Three lower bounds compared for a cosh-type well in two-dimensional hyperbolic space

(a) A particle in two-dimensional hyperbolic space of curvature −1 has H = −∇² + V with V = 9 cosh²r + 4 sech²r (ħ²/2m = 1), where r is the distance from a fixed point. E₀ is its lowest energy. Bound E₀ by a solvable potential, by a factorization and by Temple's inequality.
(b) As in (a), with V = 9 cosh²r + 6 sech²r.

Bounds are rounded outwards (lower ones down, upper ones up). Gaps, percentages and ratios of misses come from the rounded numbers as printed.

(a) The ground state has no node, so work among radial states. Here ∇²ψ = ψ″ + ψ′ coth r, with weight sinh r. Put y = sech²r ∈ (0, 1], so that y′ = −2y tanh r, tanh²r = 1 − y and V = 9/y + 4y.

The Pöschl–Teller potential V₀ = −12y has levels eₙ = 1/4 − (5/2 − 2n)² for n < 5/4, and a continuum from 1/4. Since
  y(V − V₀ − 24) = 9 − 24y + 16y² = 16(y − 3/4)² ≥ 0
min–max gives E₀ ≥ −6 + 24 = 18.

For real W(r), integrating ‖ψ′ + Wψ‖² by parts gives H = A†A + U, with A = d/dr + W and U = V + div W − W², where div W = W′ + W coth r. As A†A ≥ 0, E₀ ≥ inf U, and a number lies under U if the difference can be written with no negative term. With W = (a + by) tanh r, U = 9/y + a − a² + (a² − 2ab + a − b + 4)y + (2ab − b² + 3b)y² + b²y³, and inf U is largest near a = 5.13 and b = −2.24. For W = (21/4 − 19y/8) tanh r,
  div W = 21/4 + 61y/8 − 57y²/8 and W² = 441/16 − 105y/2 + 1957y²/64 − 361y³/64
  U = 9/y − 357/16 + 513y/8 − 2413y²/64 + 361y³/64
  y(U − 75/4) = 9 − 657y/16 + 513y²/8 − 2413y³/64 + 361y⁴/64 = (1 − y)[(y − 2/3)²(1615/132 − 361y/64) + (1083/88)(y − 92/171)²] ≥ 0
so E₀ ≥ 75/4 = 18.75.

Let E₁ be the next level in this sector. The Pöschl–Teller potential V₀ = −30y has levels eₙ = 1/4 − (9/2 − 2n)² for n < 9/4, and a continuum from 1/4. Since
  y(V − V₀ − 174/5) = 9 − 174y/5 + 34y² = 34(y − 87/170)² + 81/850 ≥ 0
min–max gives E₁ ≥ −6 + 174/5 = 144/5. If E₁ ≥ ρ, then (H − E₀)(H − ρ) ≥ 0, so a state of mean energy η < ρ and variance σ² gives Temple's bounds η − σ²/(ρ − η) ≤ E₀ ≤ η.

For ψ = φ = (sech r)^(9/2), (H + 63/4)ψ = (9/y + 115y/4)φ. Averaging over the normalized φ², ⟨yⁿ⁺¹⟩/⟨yⁿ⟩ = (n + 4)/(n + 5), so ⟨1/y²⟩ = 2, ⟨1/y⟩ = 4/3, ⟨y⟩ = 4/5 and ⟨y²⟩ = 2/3. Then
  (ψ, (H + 63/4)ψ) = ⟨9/y + 115y/4⟩ = 12 + 23 = 35
  ‖(H + 63/4)ψ‖² = ⟨81/y² + 1035/2 + 13225y²/16⟩ = 162 + 1035/2 + 13225/24 = 29533/24
so η = −63/4 + 35 = 77/4 and σ² = 29533/24 − 35² = 133/24. Thus E₀ ≥ 77/4 − (133/24)/(144/5 − 77/4) = 42791/2292 > 18.66.

So 18.75 ≤ E₀ ≤ 19.25, a gap of 8.2% of the zero-point energy (6.07). Numerically (uncertified) E₀ ≈ 19.073. On the same scale the lower bounds 18.00, 18.75 and 18.66 miss it by 18%, 5.3% and 6.8%, and the upper by 2.9%. Here the factorization comes 0.413/0.323 ≈ 1.3 times closer than Temple's inequality.

(b) Put y = sech²r ∈ (0, 1], so that y′ = −2y tanh r, tanh²r = 1 − y and V = 9/y + 6y.

The Pöschl–Teller potential V₀ = −12y has levels eₙ = 1/4 − (5/2 − 2n)² for n < 5/4, and a continuum from 1/4. Since
  y(V − V₀ − 636/25) = 9 − 636y/25 + 18y² = 18(y − 53/75)² + 7/625 ≥ 0
min–max gives E₀ ≥ −6 + 636/25 = 486/25.

With W = (a + by + ky²) tanh r, U = 9/y + a − a² + (a² − 2ab + a − b + 6)y + (2ab − 2ak − b² + 3b − 3k)y² + (2ak + b² − 2bk + 5k)y³ + (2bk − k²)y⁴ + k²y⁵, and inf U is largest near a = 6.86, b = −6.67 and k = 2.63. For W = (34/5 − 13y/2 + 5y²/2) tanh r,
  div W = 34/5 + 133y/10 − 27y² + 25y³/2 and W² = 1156/25 − 3366y/25 + 3293y²/20 − 435y³/4 + 155y⁴/4 − 25y⁵/4
  U = 9/y − 986/25 + 7697y/50 − 3833y²/20 + 485y³/4 − 155y⁴/4 + 25y⁵/4
  y(U − 513/25) = 9 − 1499y/25 + 7697y²/50 − 3833y³/20 + 485y⁴/4 − 155y⁵/4 + 25y⁶/4 = (y − 1/2)²[(y − 9/10)²[(25/4)(y − 17/10)² + 413/16] + (4921/27840 − 3y/20)] + (196/2175)(y − 199/224)² ≥ 0
so E₀ ≥ 513/25 = 20.52.

The Pöschl–Teller potential V₀ = −30y has levels eₙ = 1/4 − (9/2 − 2n)² for n < 9/4, and a continuum from 1/4. Since
  y(V − V₀ − 36) = 9 − 36y + 36y² = 36(y − 1/2)² ≥ 0
min–max gives E₁ ≥ −6 + 36 = 30.

For ψ = φ = (sech r)^(9/2), (H + 63/4)ψ = (9/y + 123y/4)φ. Averaging over the normalized φ², ⟨yⁿ⁺¹⟩/⟨yⁿ⟩ = (n + 4)/(n + 5), so ⟨1/y²⟩ = 2, ⟨1/y⟩ = 4/3, ⟨y⟩ = 4/5 and ⟨y²⟩ = 2/3. Then
  (ψ, (H + 63/4)ψ) = ⟨9/y + 123y/4⟩ = 12 + 123/5 = 183/5
  ‖(H + 63/4)ψ‖² = ⟨81/y² + 1107/2 + 15129y²/16⟩ = 162 + 1107/2 + 5043/8 = 10767/8
so η = −63/4 + 183/5 = 417/20 and σ² = 10767/8 − (183/5)² = 1263/200. Thus E₀ ≥ 417/20 − (1263/200)/(30 − 417/20) = 4919/244 > 20.15.

So 20.52 ≤ E₀ ≤ 20.85, a gap of 5.9% of the zero-point energy (5.62). Numerically (uncertified) E₀ ≈ 20.620. On the same scale the lower bounds 19.44, 20.52 and 20.15 miss it by 21%, 1.8% and 8.4%, and the upper by 4.1%. Here the factorization comes 0.47/0.1 = 4.7 times closer than Temple's inequality.